Partition function of an Ising antiferromagnet on a bipyramid over a 10-gon

Spins σ = ±1 on sites a to l have H = −ΣJσσ′ over 30 bonds.
J = −1: ab, ac, ad, ae, af, ag, ah, ai, aj, ak, bc, bk, bl, cd, cl, de, dl, ef, el, fg, fl, gh, gl, hi, hl, ij, il, jk, jl, kl
Bound ln Z at kT = 1.

Bounds are rounded outwards (lower ones down, upper ones up), and the gaps between them come from the printed numbers.

As a trial state, keep only the tree ac, af, ah, aj, bk, cl, de, el, gl, il, kl. Correlations multiply along it, with t = tanh(1) = 0.7616, so the other bonds' J⟨σσ⟩ are: ab via clk, −t⁴; ad via cle, −t⁴; ae via cl, t³; ag via cl, t³; ai via cl, t³; ak via cl, t³; bc via kl, t³; bl via k, −t²; cd via le, t³; dl via e, −t²; ef via lca, −t⁴; fg via acl, −t⁴; fl via ac, t³; gh via lca, −t⁴; hi via acl, −t⁴; hl via ac, t³; ij via lca, −t⁴; jk via acl, −t⁴; jl via ac, t³. Gibbs–Bogoliubov adds (−2t² + 9t³ − 8t⁴)/T to 12 ln 2 + 11 ln cosh(1), so ln Z ≥ 13.213. Retuning the tree's correlations gives 14.244, with bk moving most, to −0.05.

If a random tree contains each bond with probability ρ, then H is the mean of tree models with couplings J/ρ, and convexity bounds ln Z from above. With the three trees
ab, ad, ae, af, ak, bl, cl, gl, hi, ij, jl
ac, af, ai, aj, bc, dl, ef, el, gh, hl, kl
ae, ag, ah, aj, bk, cd, de, fg, fl, il, jk
equally likely, ln Z ≤ 12 ln 2 + 9 ln cosh(3) + 2 ln cosh(3/2) ≤ 30.813. Over all 2,620,860 spanning trees, ρ is the effective resistance: about 0.34 on ab, ac, ad, ae, af, ag, ah, ai, aj, ak, bl, cl, dl, el, fl, gl, hl, il, jl, kl; 265/627 on bc, bk, cd, de, ef, fg, gh, hi, ij, jk. The unrounded values give 30.749.

Any n sites can hold Σρ ≤ n − 1, and within that limit the best ρ evens out |J|/ρ. The densest part is the whole graph, with Σ|J| = 30 for eleven tree bonds. So ln Z ≤ 12 ln 2 + 11 ln cosh(30/11) ≤ 30.741, whatever the signs.

Splitting Z by the relative signs of some spins merges them into one, which feels the sum of their fields. Each line bounds one branch's ln Z with its own best ρ, after any constant ΣJσσ′/T among the merged spins.
b = c: field −2a − d − k − 2l; −1 + 11 ln 2 + 10 ln cosh(29/10) ≤ 28.7234
b = −c: field d − k; 1 + 11 ln 2 + 9 ln cosh(23/9) + ln cosh(2) ≤ 26.7654
b = c = a: field −2d − e − f − g − h − i − j − 2k − 2l; −3 + 10 ln 2 + 9 ln cosh(3) ≤ 24.7155
b = c = −a: field e + f + g + h + i + j − 2l; 1 + 10 ln 2 + 7 ln cosh(19/7) + 2 ln cosh(2) ≤ 24.7602
b = −c = a: field −e − f − g − h − i − j − 2k; 1 + 10 ln 2 + 8 ln cosh(21/8) + ln cosh(2) ≤ 24.7532
b = −c = −a: field 2d + e + f + g + h + i + j; 1 + 10 ln 2 + 8 ln cosh(21/8) + ln cosh(2) ≤ 24.7532
b = c = a = g: field −2d − e − 2f − 2h − i − j − 2k − 3l; −4 + 9 ln 2 + 8 ln cosh(13/4) ≤ 22.70517
b = c = a = −g: field −2d − e − i − j − 2k − l; −2 + 9 ln 2 + 6 ln cosh(8/3) + 2 ln cosh(2) ≤ 18.75835
b = c = −a = g: field e + i + j − 3l; 2 + 9 ln 2 + ln cosh(3) + 2 ln cosh(5/2) + 5 ln cosh(2) ≤ 20.79981
b = c = −a = −g: field e + 2f + 2h + i + j − l; 9 ln 2 + 6 ln cosh(8/3) + 2 ln cosh(2) ≤ 20.75835
b = −c = a = g: field −e − 2f − 2h − i − j − 2k − l; 9 ln 2 + 7 ln cosh(20/7) + ln cosh(2) ≤ 22.73435
b = −c = a = −g: field −e − i − j − 2k + l; 2 + 9 ln 2 + 4 ln cosh(5/2) + 4 ln cosh(2) ≤ 20.79261
b = −c = −a = g: field 2d + e + i + j − l; 2 + 9 ln 2 + 5 ln cosh(12/5) + 3 ln cosh(2) ≤ 20.78858
b = −c = −a = −g: field 2d + e + 2f + 2h + i + j + l; 9 ln 2 + 7 ln cosh(20/7) + ln cosh(2) ≤ 22.73435
The table sums Z over these branches and those of further splits, giving each its own retuned tree for the lower bound. The spins are picked greedily for the upper bound, in an untimed search. Gaps are relative to ln Z − 12 ln 2, which by enumeration is 7.248.
spins merged | ln Z ≥ | ln Z ≤ | gap | time
bc | 14.360 | 28.856 | 200% | 0.2 s
bca | 14.727 | 26.132 | 157% | 0.2 s
bcag | 15.005 | 24.004 | 124% | 0.4 s
bcagh | 15.137 | 21.401 | 86% | 0.8 s
bcaghd | 15.226 | 20.356 | 71% | 1 s
bcaghdk | 15.314 | 18.295 | 41% | 2 s
bcaghdke | 15.434 | 17.886 | 34% | 3 s

Of 20 rings of 3 bonds, all are frustrated; of 65 rings of 4 bonds, none is frustrated. Enumeration gives the levels −10 (×250), −6 (×600), −2 (×1300), 2 (×1220), … and ln Z = 15.566. Bethe's choice ρ = 1 gives 21.331, which the bounds already show to be too high. At other temperatures, without branching, ln Z is bounded as follows.
T | tree ≥ | exact | reweighted ≤
4 | 8.66 | 9.07 | 10.70
2 | 9.95 | 10.88 | 16.39
1/2 | 24.16 | 25.52 | 60.70
1/4 | 44.15 | 45.52 | 120.70